A sum of squares for a cluster–Ising model on an infinite chain of period three

Each site has a spin ½ with Pauli matrices X, Y, Z, and a string is a product of these. H is the sum of h over all shifts of the site numbers by multiples of 3. Enclose the ground-state energy per cell, e₀, for
  (a) h = −3Z₃X₄Z₅ − Z₁X₂Z₃ − 3Z₂X₃Z₄ − 2Z₁Z₂ − Z₂Z₃ − 2Z₃Z₄
  (b) h = −Z₃X₄Z₅ − 4Z₁X₂Z₃ − Z₂X₃Z₄ − 2Z₁Z₂ − 2Z₂Z₃ − 4Z₃Z₄

Bounds are rounded outwards (lower ones down, upper ones up). Unless stated otherwise, percentages come from the rounded numbers as printed.

(a) Giving each term its own lowest eigenvalue, e₀ ≥ −12. The aim is to write the energy as a constant plus squares A†A, whose means cannot be negative. H is unchanged by shifts. Average the ground state over them, and write ≃ between operators that then have equal means. In A†A, two strings with real coefficients leave a cross term only if they commute, and a relative factor i reverses that. Take
  A₁ = 10 − 3X₃ − 4Z₃Z₅ − 2Z₃X₅Z₆ − 6Z₃Y₄Y₅Z₆
    A₁² = 165 − 60X₃ − 80Z₃Z₅ − 40Z₃X₅Z₆ − 120Z₃Y₄Y₅Z₆
  A₂ = 10Z₃X₄Z₅ + 3iY₄Z₅ + iY₃X₄Z₅ − 3Z₂X₄Z₅ − 9Z₂Y₃Y₄Z₅
    A₂†A₂ = 200 − 60Z₃Z₄ + 20X₃ − 60Z₂Z₃ − 180Z₂X₃Z₄
  A₃ = 2Z₃ + 4Z₅ − 9Z₄ + 6iZ₃Y₄Z₅ + 2X₅Z₆
    A₃†A₃ = 141 + 16Z₃Z₅ − 36Z₃Z₄ + 8Z₃X₅Z₆ − 72Z₄Z₅ − 108Z₃X₄Z₅ − 36Z₄X₅Z₆ + 24Z₃Y₄Y₅Z₆ ≃ 141 + 16Z₃Z₅ − 36Z₃Z₄ + 8Z₃X₅Z₆ − 72Z₁Z₂ − 108Z₃X₄Z₅ − 36Z₁X₂Z₃ + 24Z₃Y₄Y₅Z₆
Let W = A₁² + 3A₂†A₂ + 5A₃†A₃, and compare it with the energy term by term:
operator | coefficient in W | in 180h
Z₃X₄Z₅ | 5·(−108) = −540 | −540
Z₁X₂Z₃ | 5·(−36) = −180 | −180
Z₂X₃Z₄ | 3·(−180) = −540 | −540
Z₁Z₂ | 5·(−72) = −360 | −360
Z₂Z₃ | 3·(−60) = −180 | −180
Z₃Z₄ | 3·(−60) + 5·(−36) = −360 | −360
X₃ | −60 + 3·20 = 0 | 0
Z₃Z₅ | −80 + 5·16 = 0 | 0
Z₃X₅Z₆ | −40 + 5·8 = 0 | 0
Z₃Y₄Y₅Z₆ | −120 + 5·24 = 0 | 0
1 | 165 + 3·200 + 5·141 = 1470 | 0
So 180h ≃ W − 1470. As ⟨W⟩ ≥ 0, e₀ ≥ −49/6 ≥ −8.1667.

For an upper bound, start from the uniform mixture with Z₁X₂Z₃ = Z₂X₃Z₄ = Z₃X₄Z₅ = 1, repeated every three sites. With c = cos θ and s = sin θ, U = exp(iθG/2) has U†PU = cP + i·sPG if P anticommutes with G. Apply U, with all its repeats, in turn for
  G = Z₃Y₄, c₁ = 15/17, s₁ = 8/17
  G = Z₂Y₃, c₂ = 12/13, s₂ = 5/13
  G = Y₃Z₄, c₃ = 40/41, s₃ = 9/41
Only products of the fixed strings have nonzero means in the starting state, so ⟨Z₃X₄Z₅⟩ = c₁c₂ = 180/221, ⟨Z₁X₂Z₃⟩ = c₁c₃ = 600/697, ⟨Z₂X₃Z₄⟩ = c₂c₃ = 480/533, ⟨Z₁Z₂⟩ = s₁ = 8/17, ⟨Z₂Z₃⟩ = c₂s₃ = 108/533, ⟨Z₃Z₄⟩ = s₂c₃ = 200/533. This gives ⟨h⟩ = −3·(180/221) − 600/697 − 3·(480/533) − 2·(8/17) − 108/533 − 2·(200/533) ≤ −7.9002.

Hence −8.1667 ≤ e₀ ≤ −7.9002, a gap of 3.4% of the trial energy's depth below the spectrum's mean (at 0). A ring of 12 sites gives −7.994 (uncertified). Of the unrounded lower bound's slack in that ring, in shares rounded to add up, the squares in turn hold 70%, 14%, 16%.

(b) Term by term, e₀ ≥ −14. Average as before. Take
  A₁ = 2 − 9Z₃X₄Z₅ − 8iY₄Z₅ + 2Z₂Y₃Y₄Z₅
    A₁†A₁ = 153 − 36Z₃X₄Z₅ + 8Z₂Y₃Y₄Z₅ − 144Z₃Z₄ − 36Z₂X₃Z₄
  A₂ = 6 − 6Z₁X₂Z₃ − 3Z₂Z₃ − 2iY₂Z₃
    A₂†A₂ = 85 − 72Z₁X₂Z₃ − 36Z₂Z₃ − 24Z₁Z₂ + 12X₂
  A₃ = 4 − 3Z₄Z₅ − 3X₅ − Z₂Y₃Y₄Z₅
    A₃² = 35 − 24Z₄Z₅ − 24X₅ − 8Z₂Y₃Y₄Z₅ ≃ 35 − 24Z₁Z₂ − 24X₂ − 8Z₂Y₃Y₄Z₅
Let W = A₁†A₁ + 2A₂†A₂ + A₃²:
operator | in W | in 36h
Z₃X₄Z₅ | −36 | −36
Z₁X₂Z₃ | 2·(−72) = −144 | −144
Z₂X₃Z₄ | −36 | −36
Z₁Z₂ | 2·(−24) − 24 = −72 | −72
Z₂Z₃ | 2·(−36) = −72 | −72
Z₃Z₄ | −144 | −144
Z₂Y₃Y₄Z₅ | 8 − 8 = 0 | 0
X₂ | 2·12 − 24 = 0 | 0
1 | 153 + 2·85 + 35 = 358 | 0
So 36h ≃ W − 358. Thus e₀ ≥ −179/18 ≥ −9.9445.

For an upper bound, start from the uniform mixture with Z₁Z₂ = Z₂Z₃ = Z₃Z₄ = 1, repeated every three sites. Apply U, with all its repeats, in turn for
  G = Z₁Y₂, c₁ = 21/29, s₁ = −20/29
  G = Y₁Z₂, c₂ = 40/41, s₂ = −9/41
  G = Z₂Y₃, c₃ = 40/41, s₃ = −9/41
Then ⟨Z₃X₄Z₅⟩ = −s₂c₃ = 360/1681, ⟨Z₁X₂Z₃⟩ = −s₁ = 20/29, ⟨Z₂X₃Z₄⟩ = −c₂s₃ = 360/1681, ⟨Z₁Z₂⟩ = c₁c₂ = 840/1189, ⟨Z₂Z₃⟩ = c₁c₃ = 840/1189, ⟨Z₃Z₄⟩ = c₂c₃ = 1600/1681. This gives ⟨h⟩ = −360/1681 − 4·(20/29) − 360/1681 − 2·(840/1189) − 2·(840/1189) − 4·(1600/1681) ≤ −9.8200.

Hence −9.9445 ≤ e₀ ≤ −9.8200, a gap of 1.3% of the trial energy's depth below the spectrum's mean (at 0). A ring of 12 sites gives −9.857. The squares hold 30%, 21%, 49%.